Band minimum with Rashba spin–orbit coupling, in a centred rectangular lattice with plane group cm

A spin-½ particle in the infinite plane has H = p² + 0.3 p₁σy − 0.3 p₂σx + V, where p₁ and p₂ are the components of −i∇ along ∇x and across it (on the side of ∇y), and

V = 0.8 C₁ + 0.6 C₂ − 0.6 C₃
C₁ = cos x cos y
C₂ = cos 2y
C₃ = sin 2y

The coordinates are the phases bᵢ·r of the conventional cell's reciprocal basis, so ∇² = ∂x² + 0.75∂y², with energies in units of ħ²b₁²/2m. Reciprocal vectors G = (h, j) have integer entries with h + j even, and |G|² = h² + 0.75j². Bound its least energy E₁ over all Bloch vectors.

Bounds are rounded outwards (lower ones down, upper ones up), and squared distances are rounded up. Percentages come from the printed numbers.

Term by term V ≥ −(0.8×1 + 0.6×1 + 0.6×1) = −2, and subdividing the cell proves V ≥ v = −1.23. First bound E₀, the least energy of p² + V, whose eigenfunction is positive and so fully symmetric.

function | t = p² | mean square
f₁ = 1 | 0 | 1
f₂ = cos x cos y | 1.75 | 1/4
f₃ = cos x sin y | 1.75 | 1/4
f₄ = cos 2y | 3 | 1/2
f₅ = sin 2y | 3 | 1/2
f₆ = cos 2x | 4 | 1/2
f₇ = cos 2x cos 2y | 7 | 1/4
f₈ = cos x cos 3y | 7.75 | 1/4
f₉ = cos x sin 3y | 7.75 | 1/4

C₁f₁ = f₂
C₂f₁ = f₄
C₃f₁ = f₅
Vf₁ = 0.8 f₂ + 0.6 f₄ − 0.6 f₅
C₁f₂ = (1/4) f₁ + (1/4) f₄ + (1/4) f₆ + (1/4) f₇
C₂f₂ = (1/2) f₂ + (1/2) f₈
C₃f₂ = (1/2) f₃ + (1/2) f₉
Vf₂ = 0.2 f₁ + 0.3 f₂ − 0.3 f₃ + 0.2 f₄ + 0.2 f₆ + 0.2 f₇ + 0.3 f₈ − 0.3 f₉

Orthogonal to f₁ and f₂, p² + V ≥ t + v ≥ 1.75 − 1.23 = 0.52. So E = −0.236 is a lower bound if the Schur complement of p² + V − E on f₁ and f₂ is nonnegative. Each other function lowers that by at most the product of its couplings over t + v − E, which leaves [[a, b], [b, c]], with
a = 0.236 − 0.36/2.006 ≥ 0.0565
c = 0.5715 − 0.0225/0.756 − 0.02/2.006 − 0.02/3.006 − 0.01/6.006 − 0.045/6.756 ≥ 0.5167
|b| = |0.2 − 0.06/2.006| ≤ 0.1701
As a > 0 and ac ≥ b², E₀ ≥ −0.236. From above, f₁ + u f₂ has energy (0.4 u + 0.5125 u²)/(1 + 0.25 u²), and u = −0.38 gives E₀ ≤ −0.075. More functions give −0.18077 ≤ E₀ ≤ −0.18076.

Without V the least energy is min [p² − 0.3 |p|] = −0.0225, so E₁ ≥ −1.2525. Multiplying the minimizing spinor plane wave by that eigenfunction gives E₁ ≤ E₀ − 0.0225 ≤ −0.2032. Completing squares, H = (p₁ + 0.15σy)² + (p₂ − 0.15σx)² − 0.045 + V. A gauge field, even a matrix one, can't bring the kinetic energy below that of the spinor's modulus, so this diamagnetic inequality gives E₁ ≥ E₀ − 0.045 ≥ −0.2258. Or give a share s of p² to the spin terms and the rest to V, and add the two parts' least energies. These rows include the best of s = 0.1, 0.2, …, 0.9:

s | spin part ≥ | lattice part ≥ | E₁ ≥
0.1 | −0.2250 | −0.1977 | −0.4227
0.3 | −0.0750 | −0.2434 | −0.3184
0.5 | −0.0450 | −0.3169 | −0.3619

V's symmetries, with the spin turned to match, and time reversal leave 1/4 of the zone, a quadrilateral with corners Γ = (0, 0), (0, 1), (7/8, 0) and (1/8, 1). Keep 82 spinor waves, and use H ≥ p² − 0.3 |p| − 1.23 on the rest, with |p| ≥ |G| − max |k|, in a Schur complement at energy 0.8, to get a lower matrix. Cut the domain into cells, and let μ be the lower matrix's least eigenvalue at k, which is at most the lowest band there. For any point c, μ − |k − c|² is concave in k, so its least value at the corners bounds the whole cell. With rounded entries, eight triangles give E₁ ≥ −0.2229:

corners | μ there | c | squared distance to c | least difference
Γ, (0, 1/2), (1/16, 1/2) | −0.1865, −0.1410, −0.1389 | (0.01, 0.19) | 0.0272, 0.0722, 0.0749 | −0.2138
Γ, (1/4, 1/4), (1/16, 1/2) | −0.1865, −0.1779, −0.1389 | (0.07, 0.18) | 0.0292, 0.0361, 0.0769 | −0.2158
Γ, (7/16, 0), (1/2, 1/2) | −0.1865, −0.1329, 0.0038 | (0.16, 0.12) | 0.0364, 0.0879, 0.2239 | −0.2229
(0, 1/2), (0, 1), (1/16, 1/2) | −0.1410, 0.1356, −0.1389 | (0.01, 0.5) | 0.0001, 0.1876, 0.0028 | −0.1417
(1/16, 1/2), (0, 1), (1/8, 1) | −0.1389, 0.1356, 0.1182 | (1/16, 1/2) | 0, 0.1915, 0.1915 | −0.1389
(1/16, 1/2), (1/2, 1/2), (1/8, 1) | −0.1389, 0.0038, 0.1182 | (0.12, 0.5) | 0.0034, 0.1444, 0.1876 | −0.1423
(1/4, 1/4), (1/2, 1/2), (1/16, 1/2) | −0.1779, 0.0038, −0.1389 | (0.2, 0.32) | 0.0062, 0.1143, 0.0433 | −0.1841
(7/16, 0), (7/8, 0), (1/2, 1/2) | −0.1329, 0.1182, 0.0038 | (0.45, 0.07) | 0.0039, 0.1843, 0.1412 | −0.1374

Ritz's value at about (0.150, 0), found by the bisection below, gives E₁ ≤ −0.207224. The slack is the distance to the best upper bound, as a share of E₀ − E₁ ≈ 0.0265. Now bisect the worst cell repeatedly, each half keeping its parent's bound if that is better. Here the corner values and distances aren't rounded.

method | E₁ ≥ | slack | time
diamagnetic | −0.2258 | 70% | –
sharing, s = 0.3 | −0.3184 | 420% | –
two triangles | −0.3079 | 380% | 15 ms
eight triangles | −0.2220 | 56% | 86 ms
30 triangles | −0.20776 | 2.0% | 0.3 s
120 triangles | −0.207225 | 0.0038% | 1.4 s

So −0.207225 ≤ E₁ ≤ −0.207224. At Γ the band is at least −0.1865, so the minimum isn't there. The spin terms gain between 1.17 and 1.18 times what they do without V. At other couplings:

spin–orbit terms times | E₀ − E₁ | without V | a near-best k
0.5 | [0.0065, 0.0067] | 0.0056 | (0.08, 0)
1 | [0.0264, 0.0265] | 0.0225 | (0.15, 0)
1.5 | [0.0598, 0.0599] | 0.0506 | (0.23, 0.002)